Entropy of the three-species Widom–Rowlinson gas on the medial martini lattice

The infinite medial martini lattice has sites A to F in each cell (x,y). The bonds are A–B, A–C, A–E(1,−1), A–F(0,−1), B–C, B–D, B–E, C–D, C–F, D–E, D–F, E–F(−1,0) and their translates, where a bare letter means cell 0. Each site is empty (0, with n = 0) or holds a particle a, b or c (n = 1). cᵢⱼ is 1 for two particles of different species and otherwise 0. The Boltzmann weight has a factor (1 − cᵢⱼ) for each bond. Z sums these weights on a box of N sites with free boundaries. Bound p = lim (ln Z)/N, the entropy per site.

Bounds are rounded outwards (lower ones down, upper ones up). Gaps and percentages come from the printed numbers.

Give the states 0, a, b, c independent probabilities (1, 0, 0, 0) on A, C, D and E; (1/4, 1/4, 1/4, 1/4) on B and F, which breaks no exclusion. No state has an entropy above p, so p ≥ 0.4620.

Order the sites by y, then x, then letter, and write the weight as a product of one factor W per site, which depends on that site and on a few earlier ones, its shield. Summing over the last site turns its W into a number R(shield), and so on backwards, so each site multiplies Z by between min R and max R. Moving a positive factor from some sites in one W to their translates in another leaves p unchanged, and can make R more even. Each site is numbered 0, and its shield 1, 2, … is the first k of its list, but always includes those before the semicolon, with which it interacts.
A: E(1,−1), F(0,−1); F(−1,0), E(2,−1), F(1,−1), E(3,−1), F(2,−1)
B: A; F(−1,0), E(2,−1), F(1,−1), E(−1,0), F(−2,0), E(3,−1)
C: B, A; F(−1,0), E(2,−1), F(1,−1), E(3,−1), F(2,−1)
D: C, B; F(−1,0), E(2,−1), F(1,−1), E(3,−1), F(2,−1)
E: D, B, F(−1,0); E(−1,0), F(−2,0), C, E(−2,0)
F: D, C; E(2,−1), F(1,−1), E(3,−1), F(2,−1), E
Shield states are listed up to permuting the species. States that break an exclusion within the shield cannot occur, and are left out.

With nothing moved, only the sites that interact with site 0 matter.
A: With the exclusion already obeyed on 1–2, W = (1 − c₀₁)(1 − c₀₂), so R(00) = 4, R(0a) = R(a0) = R(aa) = 2.
B: W = (1 − c₀₁), so R(0) = 4, R(a) = 2.
C: With the exclusion already obeyed on 1–2, W = (1 − c₀₁)(1 − c₀₂), so R(00) = 4, R(0a) = R(a0) = R(aa) = 2.
D: With the exclusion already obeyed on 1–2, W = (1 − c₀₁)(1 − c₀₂), so R(00) = 4, R(0a) = R(a0) = R(aa) = 2.
E: With the exclusion already obeyed on 1–2, W = (1 − c₀₁)(1 − c₀₂)(1 − c₀₃), so R(000) = 4, R(0ab) = R(a0b) = R(aab) = 1, and otherwise R = 2.
F: With the exclusion already obeyed on 1–2, W = (1 − c₀₁)(1 − c₀₂), so R(00) = 4, R(0a) = R(a0) = R(aa) = 2.
Hence 2 × 2 × 2 × 2 × 1 × 2 ≤ e^(6p) ≤ 4 × 4 × 4 × 4 × 4 × 4, and 0.577 ≤ p ≤ 1.387.

At k = 1, move factors from 1 of B to 0 of A; 2 of C to 0 of A; 1 of C to 0 of B; 2 of E to 0 of B; 1 of E to 0 of D; 2 of F to 0 of C; 1 of F to 0 of D; 1,2 of C to 0,1 of B; 1,2 of E to 0,2 of D and 1,2 of F to 0,1 of D.
A: With the exclusion already obeyed on 1–2, W = (1 − c₀₁)(1 − c₀₂) · (3/4)^n₀ · (3/5)^n₀, so R(00) = 1 + 3×9/20 = 47/20, R(0a) = R(a0) = R(aa) = 1 + 9/20 = 29/20.
B: W = (1 − c₀₁) · (4/3)^n₁ · (3/5)^(n₀ − n₀n₁) · (1/2)^n₀, so R(0) = 1 + 3×3/10 = 19/10, R(a) = 4/3 + 2/3 = 2.
C: With the exclusion already obeyed on 1–2, W = (1 − c₀₁)(1 − c₀₂) · (5/3)^(n₁ − n₁n₂ + n₂) · (1/2)^n₀, and R = 1 + 3×1/2 = 5/2 always.
D: With the exclusion already obeyed on 1–2, W = (1 − c₀₁)(1 − c₀₂) · (1/2)^(2n₀ − n₀n₁ − n₀n₂), so R(00) = 1 + 3×1/4 = 7/4, R(0a) = R(a0) = 1 + 1/2 = 3/2, R(aa) = 2.
E: With the exclusion already obeyed on 1–2, W = (1 − c₀₁)(1 − c₀₂)(1 − c₀₃) · 2^(n₁ − n₁n₂ + n₂), so R(00a) = R(0ab) = R(a0b) = R(aab) = 2, and otherwise R = 4.
F: With the exclusion already obeyed on 1–2, W = (1 − c₀₁)(1 − c₀₂) · 2^(n₁ − n₁n₂ + n₂), and R = 4 always.
Hence 29/20 × 19/10 × 5/2 × 3/2 × 2 × 4 ≤ e^(6p) ≤ 47/20 × 2 × 5/2 × 2 × 4 × 4, and 0.735 ≤ p ≤ 0.989.

Next, arbitrary moved factors are optimized for each side separately, the lower one by a local search. The upper bound is then the Markov entropy decomposition, which replaces the entropy per site by that of a site given its shield. Gaps are relative to Δ ≈ 0.848, the midpoint of the best bounds.
k | shield states | p ≥ | p ≤ | gap/Δ | time
1 | 29 | 0.832 | 0.883 | 6.0% | 0.2 s
2 | 32 | 0.832 | 0.880 | 5.7% | 0.2 s
3 | 70 | 0.8457 | 0.8529 | 0.85% | 0.2 s
4 | 200 | 0.8473 | 0.8495 | 0.26% | 0.3 s
5 | 538 | 0.84787 | 0.84847 | 0.071% | 0.5 s
6 | 1,574 | 0.84791 | 0.84841 | 0.059% | 2 s
7 | 4,506 | 0.84801 | 0.84833 | 0.038% | 19 s

The Bethe approximation, 0.8291, lies 2.2% of Δ below the best lower bound. At k = 5, the upper bound is 1.387 with nothing moved, 1.0051 with one-site factors, 0.8595 with pairs, 0.84865 with triples, 0.84848 with four-site factors and 0.84847 with all.

The local distribution that attains the k = 7 upper bound has, uncertified, ⟨nᵢ⟩ = 0.426, against 0.250 in the product state. With an added weight w^(nᵢ) for each site, w = 20/21 gives p ≤ 0.82773 and w = 21/20 gives p ≤ 0.86931. As p is convex in ln w, with slope ⟨nᵢ⟩, chords to p ≥ 0.84801 prove 0.415 ≤ ⟨nᵢ⟩ ≤ 0.437, averaged over sites.